Cutting planes from counting electrons and coupling spins: two lone pairs and one unpaired electron of the radical [O]F

The radical FO (SMILES [O]F). It lies along z. We keep 5 electrons in 6 localized ROHF/cc-pVTZ orbitals of the doublet, and freeze the other 12. Filled in the mean field: 1 = s(O), 2 = px(O). Half filled: 3 = py(O). Empty: 4 = outer px(O), 5 = outer s(O), 6 = outer dxy(O). Outer orbitals lie beyond the valence shells.

H = Σ h_pq E_pq + ½ Σ (pq|rs)(E_pq E_rs − δ_qr E_ps), where E_pq = a_p†a_q + b_p†b_q, and a and b annihilate up and down electrons. Our bounds are for this finite model, defined by these rounded integrals, with h_pq = h_qp, (pq|rs) = (qp|rs) = (rs|pq) and all others zero. All energies are in millihartree.
h11 = −4117, h22 = −3547, h33 = −3471, h44 = −1808, h55 = −1802, h66 = −1078, h15 = −663, h24 = −757
(11|11) = 848, (11|22) = 777, (11|33) = 765, (11|44) = 586, (11|55) = 669, (11|66) = 746, (22|22) = 820, (22|33) = 727, (22|44) = 611, (22|55) = 620, (22|66) = 743, (33|33) = 798, (33|44) = 557, (33|55) = 614, (33|66) = 730, (44|44) = 514, (44|55) = 509, (44|66) = 558, (55|55) = 576, (55|66) = 594, (66|66) = 754
(12|12) = 150, (13|13) = 145, (14|14) = 35, (15|15) = 123, (16|16) = 72, (23|23) = 39, (24|24) = 142, (25|25) = 39, (26|26) = 116, (34|34) = 15, (35|35) = 50, (36|36) = 109, (45|45) = 79, (46|46) = 25, (56|56) = 20
(11|15) = 193, (11|24) = 201, (22|15) = 163, (22|24) = 214, (33|15) = 181, (33|24) = 191, (44|15) = 102, (44|24) = 127, (55|15) = 126, (55|24) = 128, (66|15) = 139, (66|24) = 164
(12|14) = 42, (12|25) = 10, (12|36) = 112, (12|45) = 90, (13|26) = 113, (13|35) = 54, (13|46) = 27, (14|25) = 32, (14|36) = 29, (14|45) = 12, (15|24) = 109, (16|23) = 51, (16|34) = 16, (16|56) = 9, (23|34) = 15, (23|56) = 9, (25|36) = 7, (25|45) = −9, (26|35) = 33, (26|46) = 23, (34|56) = 15, (35|46) = 28, (36|45) = 68

How far can a lower bound on the energy E of the lowest doublet be raised by linear inequalities that can be derived by hand, with no new matrix conditions? The variational 2-RDM (two-electron reduced density matrix) lower bound, or bootstrap, is a semidefinite program. Its unknowns are the one- and two-body moments (expectation values), and it minimizes ⟨H⟩ under conditions that the true state meets. The moments that it finds, the minimizer, need not be those of any state. They can be taken real, and averaged over spin rotations and the changes of orbitals' signs that leave H unchanged. For an open shell, averaging over rotations makes the program smaller but the bound weaker. We start with the sum rules ⟨N⟩ = 5, ⟨E_pq N⟩ = 5⟨E_pq⟩ and ⟨S²⟩ = ¾, and with ⟨O†O⟩ ≥ 0 for every O that removes two electrons (the P condition), adds two (Q) or moves one (G). At each step we try several further conditions, and keep the cheapest that gains at least half as much as the best.

For orbital 1, say, α1 = a1†a1, β1 = b1†b1, α1′ = 1 − α1, n1 = E11, m1 = 2 − n1, S1 is its spin, and z1, s1 and d1 project on zero, single and double occupation. A configuration lists the number of electrons in each orbital. The upper bound comes from a truncated configuration-interaction (CI) trial state, here CISD (up to two electrons moved from 221000), at −11560.339. Its main configurations, with their weights rounded down, are 221000 98.7%, 111110 0.33%, 201200 0.33%, 112001 0.18%, 121010 0.12%, 021020 0.09%. We build several such states with the help of full CI, which is affordable here, and pick one with a small error. Full CI also guides the search, by showing how much is left to gain. Numbers are computed in floating point unless they are called proved. Proved bounds are rounded outwards. Unproved energies and gains can be off by 1 in their last digit, as we round them so that they add up. Working uses the printed numbers, an expectation value given without working uses the unrounded moments, and a 0 may be a small number rounded.

Step 1. P, Q and G give −11571.210, which leaves a gap of 10.871. We show a few of the moments, rounded, in units of 10⁻⁴. We mostly pick ones that differ a lot from the trial state's, or that a test below depends on.
moment | meaning | trial state | minimizer
m2 | holes in px(O) | 140 | 320
s3 | py(O) singly occupied | 9979 | 9843
z1 | s(O) empty | 12 | 44
m2n4 | holes in px(O) times electrons in outer px(O) | 172 | 263
S1·S2 | spin correlation of s(O) and px(O) | −21 | −32
E65² | a pair from outer s(O) to outer dxy(O) | 14 | 38
E61E32 | electrons from s(O) to outer dxy(O) and from px(O) to py(O) | 20 | −293
Against the trial state, the minimizer changes the terms of H that move no electrons by +12.29. Among the others, it saves most on moving two electrons from s(O) and px(O) to py(O) and outer dxy(O) (−4.62), then a pair from s(O) to outer s(O) (−3.64), then a pair from px(O) to outer px(O) (−3.59).

To find the numbered tests, we scan thousands of simple inequalities at the minimizer, and pick a few that it breaks, favouring short ones with a large estimated gain. For contrast, we sometimes add one that it meets.

(1) X = α1′ + α2′ − β1′ takes integer values, so X(X − 1) ≥ 0.
⟨½X(X − 1)⟩ = ⟨β1′ − α1′β1′ + α1′α2′ − β1′α2′⟩ = 52 − 44 + 16 − 38 = −14, which is impossible. The trial state gives 18.6. Mixing in 14/32.6 ≈ 43% of the trial state would repair it, so alone it can close at most that much of the gap.

(2) An orbital that is empty or doubly occupied acts as a spin ½ (Anderson's pseudospin), which adding a pair flips. W = ¼[(n5 − 1)(n6 − 1) + (E56² + E65²)] is a product of the pseudospins of outer s(O) and outer dxy(O). It is ¼ or −¾ if neither is singly occupied, and otherwise 0. So W ≤ ¼(1 − s5).
⟨¼(1 − s5) − W⟩ = ⟨¼ n6 + ½ d5 − ¼ n5n6 − ½ E65²⟩ = ¼(52) + ½(26) − ¼(47) − ½(38) = −4.75, which is impossible. The trial state gives 7. So alone it can close at most 4.75/11.75 ≈ 40% of the gap.

(3) X = m2 + n5 − m1 − n4 takes integer values, so X² ≥ X.
⟨X⟩ = ⟨m2 + n5 − m1 − n4⟩ = 320 + 87 − 104 − 143 = 160
⟨X²⟩ = ⟨m1 + m2 + n4 + n5 + 2 z1 + 2 z2 + 2 d4 + 2 d5 − 2 m1m2 + 2 m1n4 − 2 m1n5 − 2 m2n4 + 2 m2n5 − 2 n4n5⟩ = 104 + 320 + 143 + 87 + 2(44) + 2(64) + 2(54) + 2(26) − 2(108) + 2(56) − 2(150) − 2(263) + 2(56) − 2(56) = 100
⟨½X(X − 1)⟩ = ½(100) − ½(160) = −30, which is impossible. The trial state gives 35. So alone it can close at most 30/65 ≈ 46% of the gap.

A triangle inequality says that the probabilities of an occupation pattern on three spin orbitals and of its opposite have a nonnegative sum.
A condition's cost is its number of Lagrange multipliers: one for an equation or inequality, and r(r + 1)/2 for each spin block with r rows, which makes 2034 for P, Q and G. Its gain is the rise in the bound when we add it and solve again.
condition | cost | gain
(1) alone | 1 | 0.193
(2) alone | 1 | 0.039
(3) alone | 1 | 0.082
(1) for every choice of orbitals | 30 | 0.358
(2) for every choice of orbitals | 30 | 0.039
all triangle inequalities | 440 | 0.981
We keep all triangle inequalities, and the gap falls to 9.890.

Step 2. The unit is now 10⁻⁵.
moment | meaning | trial state | minimizer
d5 | outer s(O) doubly occupied | 118 | 289
d6 | outer dxy(O) doubly occupied | 67 | 169
m2 | holes in px(O) | 1401 | 2456
S2·S3 | spin correlation of px(O) and py(O) | −7 | 327
E61E32 | electrons from s(O) to outer dxy(O) and from px(O) to py(O) | 203 | −2501

(4) W = 2 S2·S6 + S3·S6 vanishes unless outer dxy(O) has an unpaired electron. If only orbital 2 has one too, W ≥ −3/2, and if only 3 has, W ≥ −¾. If both have, W is ¾ in the quartet and −¾ ± ½√3 in the doublets. So, rounding down, W ≥ −(13/8) s6.
⟨(13/8) s6 + 2 S2·S6 + S3·S6⟩ = (13/8)(114) + 2(−85) + (−85) ≈ −70, which is impossible. The trial state gives 124. So alone it can close at most 70/194 ≈ 36% of the gap.

(5) While outer dxy(O) holds one electron, the other orbitals have spin 0 or 1, to make ½ in all. Then S6·S = ½(S² + S6² − (S − S6)²) is ¾ or −¼. So S6·S ≥ −¼ s6.
⟨S6·S⟩ = ⟨¾ s6 + S1·S6 + S2·S6 + S3·S6 + S4·S6 + S5·S6⟩ = ¾(114) + 5 + (−85) + (−85) + (−66) + 10 = −135.5
⟨¼ s6 + S6·S⟩ = ¼(114) + (−135.5) = −107, which is impossible. The trial state gives 141. So alone it can close at most 107/248 ≈ 43% of the gap.

(6) The spin of px(O) can couple to outer s(O) only while that holds one electron, and S2·S5 is −¾ in a singlet and ¼ in a triplet. So S2·S5 ≤ ¼ s5.
⟨¼ s5 − S2·S5⟩ = ¼(387) − 144 ≈ −47, which is impossible. The trial state gives 38. So alone it can close at most 47/85 ≈ 55% of the gap.

condition | cost | gain
(4) alone | 1 | 0.149
(5) alone | 1 | 0.112
(6) alone | 1 | 0.068
(1) alone | 1 | 0.000
(4), (5) and (6) | 3 | 0.216
(5) for every choice of orbitals | 6 | 0.119
(6) for every choice of orbitals | 30 | 0.072
(1) for every choice of orbitals | 30 | 0.000
(4) for every choice of orbitals | 120 | 0.157
The last addition has cut the gain of (1) for every choice of orbitals from 0.358 to 0.000. We keep (4) alone, and the gap falls to 9.741.

Step 3.
moment | meaning | trial state | minimizer
m2 | holes in px(O) | 1401 | 2387
m1n6 | holes in s(O) times electrons in outer dxy(O) | 257 | 840
m2n4 | holes in px(O) times electrons in outer px(O) | 1725 | 2413
S2·S3 | spin correlation of px(O) and py(O) | −7 | 327
E51² | a pair from s(O) to outer s(O) | −6214 | −9358

(7) X = α1′ + α2′ − α4 − α6 takes integer values, so X(X − 1) ≥ 0.
⟨½X(X − 1)⟩ = ⟨α4 + α6 + α1′α2′ − α1′α4 − α1′α6 − α2′α4 − α2′α6 + α4α6⟩ = 687 + 224 + 206 − 141 − 207 − 658 − 224 + 39 = −74, which is impossible. The trial state gives 21.8. So alone it can close at most 74/95.8 ≈ 77% of the gap.

(8) Let T = S2 + S4 + S6, the spin of px(O), outer px(O) and outer dxy(O), and X = s2 − s4 − s6. If just 2 is singly occupied, X = 1 and a spin is left over, so T² ≥ ¾. Otherwise X ≤ 0. So T² ≥ ¾X.
⟨T² − ¾X⟩ = ⟨(3/2) s4 + (3/2) s6 + 2 S2·S4 + 2 S2·S6 + 2 S4·S6⟩ = (3/2)(346) + (3/2)(130) + 2(−163) + 2(−74) + 2(−60) = 120, so it holds. The trial state gives 297.

condition | cost | gain
(7) alone | 1 | 0.185
(5) alone | 1 | 0.024
(5) for every choice of orbitals | 6 | 0.038
(8) for every choice of orbitals | 60 | 0.000
We keep (7) alone, and the gap falls to 9.556.

Step 4.
moment | meaning | trial state | minimizer
d5 | outer s(O) doubly occupied | 118 | 382
m2 | holes in px(O) | 1401 | 2344
m1n5 | holes in s(O) times electrons in outer s(O) | 850 | 1551
S2·S3 | spin correlation of px(O) and py(O) | −7 | 295
E51² | a pair from s(O) to outer s(O) | −6214 | −9522
Against the trial state, the minimizer changes the terms of H that move no electrons by +10.56. Among the others, it saves most on moving a pair from s(O) to outer s(O) (−4.07), then two electrons from s(O) and px(O) to py(O) and outer dxy(O) (−3.72), then a pair from px(O) to outer px(O) (−2.89).

(9) X = α1′ + β1′ − α5 − β6 takes integer values, so X(X − 1) ≥ 0.
⟨½X(X − 1)⟩ = ⟨α5 + β6 + α1′β1′ − α1′α5 − β1′α5 − α1′β6 − β1′β6 + α5β6⟩ = 470 + 226 + 338 − 432 − 343 − 215 − 207 + 82 = −81, which is impossible. The trial state gives 94. So alone it can close at most 81/175 ≈ 46% of the gap.

(10) The spin of outer s(O) can't pair fully with s(O), py(O) and outer px(O) at once. They have spin j ≤ 3/2, and its product with a spin ½ is at least −(j + 1)/2. So S5·(S1 + S3 + S4) ≥ −(5/4) s5.
⟨(5/4) s5 + S1·S5 + S3·S5 + S4·S5⟩ = (5/4)(177) + (−133) + (−110) + (−107) ≈ −129, which is impossible. The trial state gives 206. So alone it can close at most 129/335 ≈ 39% of the gap.

(11) W = S1·S5 − 2 S2·S5 vanishes unless outer s(O) has an unpaired electron. If only orbital 1 has one too, W ≥ −¾, and if only 2 has, W ≥ −½. If both have, W is −¼ in the quartet and ¼ ± ½√7 in the doublets. So, rounding down, W ≥ −(9/8) s5.
⟨(9/8) s5 + S1·S5 − 2 S2·S5⟩ = (9/8)(177) + (−133) − 2(120) ≈ −174, which is impossible. The trial state gives 192. So alone it can close at most 174/366 ≈ 48% of the gap.

condition | cost | gain
(9) alone | 1 | 0.102
(10) alone | 1 | 0.035
(11) alone | 1 | 0.032
(5) alone | 1 | 0.001
(5) for every choice of orbitals | 6 | 0.010
(9) for every choice of orbitals | 60 | 0.102
(11) for every choice of orbitals | 120 | 0.033
We keep (9) alone, and the gap falls to 9.454.

One more scan finds no promising inequality that differs much from the earlier tests, so we stop.

Erdahl's T1 condition is ⟨O†O + OO†⟩ ≥ 0 for any sum O of products of three annihilators. The three-body terms cancel. T2 is like T1, but for products of a creator followed by two annihilators. T2′ extends T2 by letting each of its two squares add its own single annihilators, on any of the same orbitals, to O.
These four additions cost 443, and close 13% of the gap. Leaving out each addition in turn would lose 0.601, 0.104, 0.287 and 0.102. For comparison, P, Q and G would leave 5.235 with all of T1 at a cost of 2695, or 0.464 with all of T2′ at a cost of 30201. On top of all of T2′, our inequalities would add next to nothing.

For the member of the multiplet with Sz = S, which S₊ annihilates, instead of the average over rotations, P, Q and G alone would cost 5772 and leave an energy gap of 4.360.

For the conditions that we kept, the Lagrange multipliers write H as a constant plus terms with nonnegative expectation values (a sum-of-squares certificate, too long to print). Rounding them and the trial state, checking in exact arithmetic and rounding the result outwards proves −11569.794 ≤ E ≤ −11560.339.
Evaluating the certificate in the trial state shows where the remaining gap is, rounded so as to add up: 2.022 in P, 1.604 in Q, 4.350 in G, 0.892 in all triangle inequalities, 0.230 in (4), 0.158 in (7) and 0.198 in (9). Full CI gives −11560.620, so 0.281 of the gap is the trial state's own error.